Raising a 2-RDM bound without knowing the answer: two Be–Be σ bonds and three empty orbitals of Be₃ as a chain with spacing 2.10 Å and an angle of 90°

Be₃, as a chain with spacing 2.10 Å and an angle of 90°. It lies in the yz plane. We keep 4 electrons in 7 localized RHF/6-31G* orbitals, and freeze the other 8. Filled in the mean field: 1 = σ(Be1–Be2), 2 = σ(Be2–Be3). Empty: 3 = px(Be1), 4 = px(Be3), 5 = p(Be3), 6 = σ*(Be1–Be2), 7 = σ*(Be2–Be3).

H = Σ h_pq E_pq + ½ Σ (pq|rs)(E_pq E_rs − δ_qr E_ps), where E_pq = a_p†a_q + b_p†b_q, and a and b annihilate up and down electrons. Our bounds are for this finite model, defined by these rounded integrals, with h_pq = h_qp, (pq|rs) = (qp|rs) = (rs|pq) and all others zero. Repulsion integrals under 6 were replaced by their mean field. All energies are in millihartree.
h11 = −1067, h22 = −1067, h33 = −846, h44 = −846, h55 = −836, h66 = −752, h77 = −752, h12 = −30, h15 = 5, h16 = −37, h17 = −14, h25 = 91, h26 = 14, h27 = 37, h34 = −15, h56 = −36, h57 = 5, h67 = −54
(11|11) = 330, (11|22) = 212, (11|33) = 330, (11|44) = 183, (11|55) = 196, (11|66) = 323, (11|77) = 198, (22|22) = 330, (22|33) = 183, (22|44) = 330, (22|55) = 334, (22|66) = 198, (22|77) = 323, (33|33) = 376, (33|44) = 159, (33|55) = 168, (33|66) = 321, (33|77) = 170, (44|44) = 376, (44|55) = 339, (44|66) = 170, (44|77) = 321, (55|55) = 384, (55|66) = 180, (55|77) = 327, (66|66) = 346, (66|77) = 188, (77|77) = 346
(12|12) = 15, (13|13) = 63, (15|15) = 13, (16|16) = 48, (17|17) = 13, (24|24) = 63, (25|25) = 63, (26|26) = 13, (27|27) = 48, (36|36) = 17, (45|45) = 20, (47|47) = 17, (56|56) = 6, (57|57) = 19, (67|67) = 14
(11|15) = 26, (11|16) = 13, (11|17) = −22, (11|25) = −35, (11|26) = −24, (11|27) = −12, (22|15) = −22, (22|16) = 12, (22|17) = 24, (22|25) = −22, (22|26) = 22, (22|27) = −13, (22|57) = 9, (33|12) = 6, (33|15) = 32, (33|16) = 9, (33|17) = −32, (33|25) = −30, (33|26) = −28, (33|27) = −8, (33|57) = −6, (44|12) = 6, (44|15) = −27, (44|16) = 8, (44|17) = 28, (44|25) = −6, (44|26) = 32, (44|27) = −9, (44|57) = 9, (55|12) = 8, (55|15) = −31, (55|16) = 9, (55|17) = 26, (55|26) = 30, (55|27) = −7, (55|57) = 11, (55|67) = 6, (66|15) = 30, (66|16) = 6, (66|17) = −25, (66|25) = −29, (66|26) = −29, (66|27) = −9, (77|15) = −20, (77|16) = 9, (77|17) = 29, (77|26) = 25, (77|27) = −6, (77|57) = 9
(12|16) = −12, (12|25) = −13, (12|27) = 12, (12|56) = −6, (12|67) = 8, (13|24) = 10, (13|35) = 12, (13|37) = −14, (15|17) = −9, (15|26) = −10, (16|17) = 6, (16|56) = 10, (16|67) = −13, (17|26) = 9, (24|46) = 14, (25|56) = 12, (26|27) = 6, (27|57) = 9, (27|67) = 13

We want a good lower bound on the energy E of the lowest singlet, and will compare with a trial state only at the end. The variational 2-RDM (two-electron reduced density matrix) lower bound, or bootstrap, is a semidefinite program. Its unknowns are the one- and two-body moments (expectation values), and it minimizes ⟨H⟩ under conditions that the true state meets. The moments that it finds, the minimizer, need not be those of any state. They can be taken real, and averaged over spin rotations and the changes of orbitals' signs that leave H unchanged. We start with the sum rules ⟨N⟩ = 4, ⟨E_pq N⟩ = 4⟨E_pq⟩ and ⟨S²⟩ = 0, and with ⟨O†O⟩ ≥ 0 for every O that removes two electrons (the P condition), adds two (Q) or moves one (G). At each step we try further conditions, going on to larger ones, up to a limit, if none gains much. We shortlist them by their results, and from that list keep the cheapest that gains at least three quarters as much as the best.

For orbital 1, say, n1 = E11, m1 = 2 − n1, S1 is its spin, and z1, s1 and d1 project on zero, single and double occupation. Numbers are computed in floating point unless they are called proved. Proved bounds are rounded outwards. Unproved energies and gains can be off by 1 in their last digit, as we round them so that they add up. Working uses the printed numbers, an expectation value given without working uses the unrounded moments, and a 0 may be a small number rounded.

Step 1. P, Q and G give −2828.589. We show a few of the moments, rounded, in units of 10⁻⁴.
moment | meaning | minimizer
m2 | holes in σ(Be2–Be3) | 916
m1 | holes in σ(Be1–Be2) | 665
n3 | electrons in px(Be1) | 465
m1n3 | holes in σ(Be1–Be2) times electrons in px(Be1) | 917
m2n4 | holes in σ(Be2–Be3) times electrons in px(Be3) | 792
m2n5 | holes in σ(Be2–Be3) times electrons in p(Be3) | 733
S2·S6 | spin correlation of σ(Be2–Be3) and σ*(Be1–Be2) | −22
S2·S4 | spin correlation of σ(Be2–Be3) and px(Be3) | −9
S2·S3 | spin correlation of σ(Be2–Be3) and px(Be1) | −9
E31² | a pair from σ(Be1–Be2) to px(Be1) | −2937
E42² | a pair from σ(Be2–Be3) to px(Be3) | −2718
E52² | a pair from σ(Be2–Be3) to p(Be3) | −2553

Erdahl's T1 condition is ⟨O†O + OO†⟩ ≥ 0 for any sum O of products of three annihilators. The three-body terms cancel. T2 is like T1, but for products of a creator followed by two annihilators. The negative eigenvalues of the whole T1 matrix, over spin orbitals, add up to −403 in those units, with most weight on products of the orbitals 117 (19%), 115 (15%), 225 (12%) and 113 (9%). Those of T2 add up to −6383, led by 3†17 (4%), 3†13 (3%), 3†15 (3%) and 7†34 (3%).

To find the numbered tests, we scan thousands of simple inequalities at the minimizer, and pick a few that it breaks, favouring short ones with a large estimated gain.

(1) An odd number of electrons in px(Be3), p(Be3) and σ*(Be2–Be3) leaves a net spin. With Y = 2 m2 − n4 − n5 − n7 − 1 and T = S4 − S5 − S7, Y + 2Tz is odd, so its square is at least 1, and averaging over rotations gives 3Y² + 4T² ≥ 3.
⟨Y²⟩ = ⟨1 + 3 n4 + 3 n5 + 3 n7 + 8 z2 + 2 d4 + 2 d5 + 2 d7 − 4 m2n4 − 4 m2n5 − 4 m2n7 + 2 n4n5 + 2 n4n7 + 2 n5n7⟩ = 10000 + 3(403) + 3(378) + 3(149) + 8(426) + 2(197) + 2(181) + 2(64) − 4(792) − 4(733) − 4(284) + 2(7) + 2(13) + 2(11) = 9908
⟨T²⟩ = ⟨¾ s4 + ¾ s5 + ¾ s7 − 2 S4·S5 − 2 S4·S7 + 2 S5·S7⟩ = ¾(9) + ¾(16) + ¾(20) − 2(0) − 2(1) + 2(−6) = 19.75
⟨3Y² + 4T² − 3⟩ = 3(9908) + 4(19.75) − 30000 = −197, which is impossible.

(2) This tests the amplitude for moving a pair from px(Be3) to σ*(Be2–Be3) with the T2 operators u = E74a3, v = E47a3 and w = E54a3, writing (u,v) for ⟨u†v + vu†⟩.
(u,u) = ⟨n7 + ½ n3n4 − ½ n3n7 − ½ n4n7 − 2 S4·S7⟩ = 149 + ½(25) − ½(144) − ½(13) − 2(1) = 81
(v,v) = ⟨n4 − ½ n3n4 + ½ n3n7 − ½ n4n7 − 2 S4·S7⟩ = 403 − ½(25) + ½(144) − ½(13) − 2(1) = 454
(w,w) = ⟨n5 + ½ n3n4 − ½ n3n5 − ½ n4n5 − 2 S4·S5⟩ = 378 + ½(25) − ½(281) − ½(7) − 2(0) = 246.5
(u,v) = ⟨E74²⟩ = 212
(u,w) = ⟨E75 − ½ E75n3 + E45E74⟩ = −52 − ½(89) + 4 = −92.5
(v,w) = ⟨E54E74⟩ = −21
For O = 4u − 2v + w, (O,O) = 16(81) + 4(454) + 246.5 − 16(212) + 8(−92.5) − 4(−21) = −689.5, which is impossible.

(3) W = 2 S2·S4 + S1·S4 vanishes unless px(Be3) has an unpaired electron. If only orbital 2 has one too, W ≥ −3/2, and if only 1 has, W ≥ −¾. If both have, W is ¾ in the quartet and −¾ ± ½√3 in the doublets. So, rounding down, W ≥ −(13/8) s4.
⟨(13/8) s4 + 2 S2·S4 + S1·S4⟩ = (13/8)(9) + 2(−9) + (−5) ≈ −8.4, which is impossible.

T2′ extends T2 by letting each of its two squares add its own single annihilators, on any of the same orbitals, to O. Braces limit O to some orbitals. Three sets in braces give the orbitals for each of O's three factors. Doublet or quartet limits O to that spin. We can ask that a few orbitals have a positive reduced density matrix, with only the electron numbers and spins that the other orbitals can complete. Its higher moments are new unknowns, shared with any other condition on those orbitals.
A condition's cost is its number of Lagrange multipliers: one for an equation or inequality, and r(r + 1)/2 for each spin block with r rows, which makes 3724 for P, Q and G. Its least eigenvalue is that of its matrix at the current minimizer, in the moments' units, with a row for each distinct product of operators. Its gain is the rise in the bound when we add it and solve again. A density matrix has a row for each allowed state. Higher moments are chosen to make the least eigenvalue as large as possible, even where kept conditions share them.
To search for good orbitals for a type of condition, we estimate the gains of many choices, solve with up to three of the most promising, and list the best. Other candidates may just take the orbitals of a numbered test. In all we solve with 23 conditions, and list 12.
condition | cost | least eigenvalue | gain
(2) alone | 1 | – | 0.022
(1) alone | 1 | – | 0.023
quartet T2 on {2,6,7} | 45 | −11 | 0.107
density matrix of {1,2,4} | 91 | −0.71 | 0.039
T2 on {4,5,7}†{3}{4,7} | 99 | −21 | 0.027
quartet T1 on {1,2,3,4,5,6} | 210 | 13 | 0.000
(3) for every choice of orbitals | 210 | – | 0.015
T1 on {2,4,5,7} | 220 | −4.1 | 0.003
T2′ on {5,6}†{5}{1,2,7} | 274 | −9.7 | 0.072
density matrix of {1,2,5,6} | 507 | −6.1 | 0.734
quartet T1 | 630 | 10 | 0.000
T2′ on {5,6}†{1,2}{5,6,7} | 673 | −17 | 0.159
We keep the density matrix of {1,2,5,6}, and the bound rises to −2827.855.

Step 2. From here on we mostly pick moments that have changed a lot, or that a test below depends on.
moment | meaning | last minimizer | minimizer
n3 | electrons in px(Be1) | 465 | 458
m1n4 | holes in σ(Be1–Be2) times electrons in px(Be3) | 87 | 58
m1n5 | holes in σ(Be1–Be2) times electrons in p(Be3) | 373 | 70
n3n5 | electrons in px(Be1) times electrons in p(Be3) | 281 | 17
E71 | an electron from σ(Be1–Be2) to σ*(Be2–Be3) | −114 | −103

The negative eigenvalues of T1 add up to −169, led by 117 (25%), 113 (19%), 224 (14%) and 116 (13%). Those of T2 add up to −3009, led by 4†17 (5%), 7†34 (5%), 5†17 (4%) and 3†17 (4%).

(4) The spin of px(Be1) can't pair fully with σ(Be1–Be2) and σ(Be2–Be3) at once. They have spin j ≤ 1, and its product with a spin ½ is at least −(j + 1)/2. So S3·(S1 + S2) ≥ −s3.
⟨s3 + S1·S3 + S2·S3⟩ = 13 + (−6) + (−11) = −4, which is impossible.

(5) This tests the amplitude for moving a pair from px(Be3) to σ*(Be2–Be3) with the T2 operators u = E47a1 and v = E74a1.
(u,u) = ⟨n7 + ½ m1n4 − ½ m1n7 − ½ n4n7 − 2 S4·S7⟩ = 151 + ½(58) − ½(193) − ½(11) − 2(3) = 72
(v,v) = ⟨n4 − ½ m1n4 + ½ m1n7 − ½ n4n7 − 2 S4·S7⟩ = 403 − ½(58) + ½(193) − ½(11) − 2(3) = 459
(u,v) = ⟨E74²⟩ = 214
For O = 2u − v, (O,O) = 4(72) + 459 − 4(214) = −109, which is impossible.

A triangle inequality says that the probabilities of an occupation pattern on three spin orbitals and of its opposite have a nonnegative sum. The stability condition is ⟨[O†, [H, O]]⟩ ≥ 0 for every combination O of the E_pq, which keeps N and S and so can't lower the energy.
We solve with 27 conditions, and list 12. From a long list like this one we also drop some at random, but never the best of all.
condition | cost | least eigenvalue | gain
(5) alone | 1 | – | 0.008
(4) for every choice of orbitals | 105 | – | 0.010
quartet T1 on {1,2,3,4,5,6} | 210 | 17 | 0.000
T2′ on {3,4}†{3}{1,2,5,7} | 442 | −19 | 0.108
T2′ on {5,6}†{1,2}{5,6,7} | 673 | −3.6 | 0.011
all triangle inequalities | 728 | −0.71 | 0.001
T2 on {5,6,7}†{1,2}{5,6,7} | 837 | −22 | 0.262
T1 on {1,3,5,6,7} | 875 | −9.6 | 0.060
density matrices of {1,5,6,7} and {2,5,6,7} | 1014 | −1.4 | 0.433
stability condition | 1225 | – | 0.000
quartet T2 on {1,2,5,6,7} | 1275 | −25 | 0.453
T2 on {3,5,6,7}†{1,3}{3,5,6,7} | 2236 | −20 | 0.230
The last addition has cut the gain of T2′ on {5,6}†{1,2}{5,6,7} from 0.159 to 0.011. We keep the density matrices of {1,5,6,7} and {2,5,6,7}, and the bound rises to −2827.422.

Step 3.
moment | meaning | last minimizer | minimizer
n4 | electrons in px(Be3) | 403 | 401
m1n7 | holes in σ(Be1–Be2) times electrons in σ*(Be2–Be3) | 193 | 64
n3n7 | electrons in px(Be1) times electrons in σ*(Be2–Be3) | 144 | 29
S3·S4 | spin correlation of px(Be1) and px(Be3) | 3 | 5
E71E62 | electrons from σ(Be1–Be2) to σ*(Be2–Be3) and from σ(Be2–Be3) to σ*(Be1–Be2) | −544 | −627

The negative eigenvalues of T1 add up to −104, led by 113 (29%), 224 (26%), 225 (18%) and 116 (13%). Those of T2 add up to −1166, led by 3†13 (3%), 4†24 (3%), 4†14 (3%) and 4†34 (3%).

(6) The spin of px(Be1) can couple to px(Be3) only while that holds one electron, and S3·S4 is −¾ in a singlet and ¼ in a triplet. So S3·S4 ≤ ¼ s4.
⟨¼ s4 − S3·S4⟩ = ¼(11) − 5 = −2.25, which is impossible.

We solve with 14 conditions, and list 10.
condition | cost | least eigenvalue | gain
(6) alone | 1 | – | 0.004
density matrix of {3,4} | 15 | −1.9 | 0.007
T2 on {3,4}†{3}{1,2,5,7} | 172 | −9.4 | 0.090
density matrices of {1,3,4}, {2,3,4}, {3,4,6} and {3,4,7} | 364 | −0.63 | 0.015
T1 on {3}{1,2,5,6,7}{1,2,5,6,7} | 380 | −15 | 0.133
quartet T2 on {1,2,5,6,7} | 1275 | −6.1 | 0.106
T1 on {1,2,3,5,6,7} | 2695 | −15 | 0.133
all of T1 | 6958 | −16 | 0.173
T2′ on {3,4,6}†{1,3,4}{2,3,4,5,6,7} | 7140 | −13 | 0.161
T2′ on {1,3,5,6,7}†{1,3,5,6}{1,2,5,6,7} | 16513 | −5.5 | 0.266
We keep T2′ on {1,3,5,6,7}†{1,3,5,6}{1,2,5,6,7}, and the bound rises to −2827.156.

Step 4.
moment | meaning | last minimizer | minimizer
n3n4 | electrons in px(Be1) times electrons in px(Be3) | 31 | 52
S1·S2 | spin correlation of σ(Be1–Be2) and σ(Be2–Be3) | −16 | −7
S2·S3 | spin correlation of σ(Be2–Be3) and px(Be1) | −13 | −5
E42² | a pair from σ(Be2–Be3) to px(Be3) | −2716 | −2728
E52² | a pair from σ(Be2–Be3) to p(Be3) | −2435 | −2445

The negative eigenvalues of T1 add up to −38, led by 113 (35%), 224 (31%), 116 (11%) and 123 (8%). Those of T2 add up to −797, led by 4†24 (5%), 4†14 (4%), 4†13 (3%) and 1†12 (3%).

We solve with 4 conditions, and list 3.
condition | cost | least eigenvalue | gain
density matrix of {1,2,3,4} | 507 | −0.52 | 0.093
all of T1 | 6958 | −9.3 | 0.059
quartet T2 | 10878 | −10 | 0.186
We keep quartet T2, and the bound rises to −2826.970.

Step 5.
moment | meaning | last minimizer | minimizer
m1m2 | holes in σ(Be1–Be2) times holes in σ(Be2–Be3) | 157 | 111
m1n4 | holes in σ(Be1–Be2) times electrons in px(Be3) | 78 | 41
n3n4 | electrons in px(Be1) times electrons in px(Be3) | 52 | 21
E12E43 | electrons from σ(Be2–Be3) to σ(Be1–Be2) and from px(Be1) to px(Be3) | 15 | −61
E51E62 | electrons from σ(Be1–Be2) to p(Be3) and from σ(Be2–Be3) to σ*(Be1–Be2) | 839 | 851

The negative eigenvalues of T1 add up to −18, led by 113 (49%), 116 (29%), 224 (12%) and 117 (1%).

We solve with 4 conditions, and list 3.
condition | cost | least eigenvalue | gain
density matrix of {1,2,3,4} | 507 | −0.08 | 0.012
all triangle inequalities | 728 | 0.82 | 0.000
all of T1 | 6958 | −4.6 | 0.040
We keep all of T1, and the bound rises to −2826.930.

We stop here, as the conditions' gains have become small next to their total so far.

How much is still missing? The bound has risen by 1.659, while the sum of T2's negative eigenvalues, in units of 10⁻⁴, has gone from −6383 to −78. But that sum can't see what T2 itself misses, so a small one doesn't mean a small gap. To know, we need an upper bound.
A configuration lists the number of electrons in each orbital. The upper bound comes from a trial state, here the lowest singlet eigenvector, at −2826.701. Its main configurations, with their weights rounded down, are 2200000 92.7%, 0220000 2.0%, 2002000 1.8%, 2000200 1.5%, 0200020 0.59%, 2000002 0.51%. So the gap was 1.888 and is now 0.229, with 88% of it closed.

These five additions cost 35870. Leaving out each addition in turn would lose 0.064, 0.030, 0.039, 0.167 and 0.040. For comparison, P, Q and G would leave 1.385 with all of T1 at a cost of 6958, or 0.036 with all of T2′ at a cost of 74781.

For the conditions that we kept, the Lagrange multipliers write H as a constant plus terms with nonnegative expectation values (a sum-of-squares certificate, too long to print). Rounding them and the trial state, checking in exact arithmetic and rounding the result outwards proves −2826.931 ≤ E ≤ −2826.701.
Evaluating the certificate in the trial state shows where the remaining gap is, rounded so as to add up: 0.030 in P, 0.072 in G, 0.010 in the density matrix of {1,2,5,6}, 0.006 in the density matrices of {1,5,6,7} and {2,5,6,7}, 0.029 in T2′ on {1,3,5,6,7}†{1,3,5,6}{1,2,5,6,7}, 0.065 in quartet T2 and 0.017 in all of T1. The other condition has under 0.001.